Enclosing the natural occupation numbers of triplet ozone

Ozone, O₃, lies in the yz plane, with z pointing from O along the bisector of its two equal bonds. It has O–O′ = 1.29 Å and ∠O′OO′ = 130°. Ĥ is the Coulomb Hamiltonian of 14 electrons (10 more are frozen) in 10 orbitals: 4a₁² 5a₁² 1b₁² 3b₂² 1a₂² 4b₂² 6a₁¹ 2b₁¹ of Hartree–Fock (ROHF) in cc-pVDZ, and the 2 virtual combinations closest to the STO-3G space. Its rounded integrals define a finite-basis problem, not the continuum one. Energies are in mEh, with totals counted from E(ROHF) = −224.237 Eh. The spin-averaged Fock levels are 4a₁ −1074 (70% on O′), 5a₁ −790 (52% on O), 1b₁ −782 (52% on O′), 3b₂ −774 (68% on O′), 1a₂ −554 (100% on O′), 4b₂ −525 (100% on O′), 6a₁ −310 (74% on O′), 2b₁ −255 (52% on O), 7a₁ 326 (66% on O′) and 5b₂ 531 (56% on O′). Percentages are uncertified weights of orbitals on sets of like atoms and, below, of vectors in excitations i → a of the ROHF determinant (only the largest are listed).

ψ is the lowest of 1748 ³B₁ states (in C₂v), and n₁ ≥ … ≥ n₁₀ are the eigenvalues of its spin-summed one-electron density matrix. Given sharp floors L under its energy and β under the next level, bound them from the energies E and occupations of trial states φ: Ritz vectors in the Hartree–Fock determinant's Krylov spaces. Bounds are rounded outwards. Widths are taken from the printed bounds; other table entries, intermediate steps and diagnostics use unrounded values.

As an exception, sums of occupations come from their rounded bounds. The margin (±) from Weyl's inequality is rounded up.

The second ³B₁ level (50% 1a₂ 4b₂ → 6a₁ 2b₁), rounded down, is β = 46. A verified Cholesky factorization of Ĥ − β plus a rank-one term proves that only ψ lies below it (this step needs the whole matrix, and is not timed below). A converged Temple bound gives L ≈ −164.1711. By Eckart, the angle between φ and ψ has sin²θ ≤ (E − L)/(β − L). Half of any orbital's occupation is a probability, sin²α, and no measurement separates two states by more than their angle, so α moves by at most θ. By min–max this holds for each n_k.

Krylov 6 lies 4.2677 above L, so θ ≤ arcsin √(4.2677/210.171) ≈ 0.1430. Its n₉ = 0.0724 has α = 0.1914, so ψ's lies between 2 sin²(0.1914 − θ) and 2 sin²(0.1914 + θ), in [0.004, 0.216]. Its n₆ = 1.9281 has α = 1.3801, so ψ's lies between 2 sin²(1.3801 − θ) and 2 sin²(1.3801 + θ), in [1.785, 1.996]. Weyl's inequality with the trace distance gives only n₉ = 0.0724 ± 0.285, which does not even prove it positive. The last column divides by the uncertified true n₉ = 0.0679.
φ | dimension | ms to find φ | E − L | θ ≤ | true θ (uncertified) | n₆ of φ | of ψ | n₉ of φ | of ψ | width/n₉
ROHF | 1 | <0.1 | 164 | 1.09 | 0.43 | 2 | [0.437, 2] | 0 | [0, 1.563] | 23
Krylov 2 | 2 | 4 | 39.0 | 0.446 | 0.29 | 1.9541 | [1.367, 2] | 0.0403 | [0, 0.615] | 9.1
Krylov 4 | 4 | 7 | 10.6 | 0.227 | 0.19 | 1.9365 | [1.688, 2] | 0.0689 | [0, 0.323] | 4.8
Krylov 6 | 6 | 10 | 4.27 | 0.143 | 0.12 | 1.9281 | [1.785, 1.996] | 0.0724 | [0.004, 0.216] | 3.1
Krylov 8 | 8 | 14 | 1.02 | 0.0697 | 0.049 | 1.9133 | [1.847, 1.961] | 0.0701 | [0.028, 0.131] | 1.5
Krylov 12 | 12 | 21 | 0.0473 | 0.0151 | 0.012 | 1.9062 | [1.893, 1.919] | 0.0686 | [0.058, 0.080] | 0.32
Krylov 16 | 16 | 28 | 0.00258 | 0.00351 | 0.0023 | 1.9045 | [1.9014, 1.9075] | 0.0681 | [0.0655, 0.0707] | 0.077

With Krylov 16's θ ≤ 0.00351:
occupation | φ's natural orbital | in φ | α | in ψ
n₁ | 100% 4a₁ | 1.9916 | 1.5060 | [1.9906, 1.9926]
n₂ | 99% 1b₁ | 1.9800 | 1.4705 | [1.9785, 1.9814]
n₃ | 99% 5a₁ | 1.9669 | 1.4418 | [1.9651, 1.9687]
n₄ | 95% 3b₂ | 1.9489 | 1.4103 | [1.9466, 1.9512]
n₅ | 100% 1a₂ | 1.9230 | 1.3733 | [1.9202, 1.9257]
n₆ | 95% 4b₂ | 1.9045 | 1.3505 | [1.9014, 1.9075]
n₇ | 99% 2b₁ | 1.0939 | 0.8324 | [1.086, 1.101]
n₈ | 98% 6a₁ | 1.0791 | 0.8250 | [1.072, 1.087]
n₉ | 99% 7a₁ | 0.0681 | 0.1856 | [0.0655, 0.0707]
n₁₀ | 100% 5b₂ | 0.0440 | 0.1488 | [0.0419, 0.0461]

The weak occupations, from n₉ on, add up to [0.1074, 0.1168], while 14 less the others gives [0.084, 0.140]. Between 0.02 and 1.98, a common rule for choosing active orbitals, lie n₃ to n₁₀, and n₂ remains undecided. Lowering L by 0.1 would widen n₉ to [0.052, 0.086], by 1 to [0.027, 0.127] and by 10 to [0, 0.304].

Varying O–O′, with new orbitals, Krylov 16 gives:
O–O′ | E − L | β − L | θ ≤ | n₆ of φ | of ψ | n₉ of φ | of ψ
1.10 Å | 0.000173 | 356 | 0.000697 | 1.9533 (4b₂) | [1.95288, 1.95373] | 0.0245 (7a₁) | [0.02422, 0.02484]
1.29 Å | 0.00258 | 210 | 0.00351 | 1.9045 (4b₂) | [1.9014, 1.9075] | 0.0681 (7a₁) | [0.0655, 0.0707]
1.50 Å | 0.0881 | 111 | 0.0282 | 1.8118 (4b₂) | [1.777, 1.844] | 0.1723 (7a₁) | [0.142, 0.206]
1.70 Å | 1.88 | 53 | 0.190 | 1.6733 (4b₂) | [1.352, 1.899] | 0.3717 (7a₁) | [0.128, 0.704]
2.10 Å | – | – | no bound | – | – | – | –

So n₉ rises at each step up to 1.50 Å.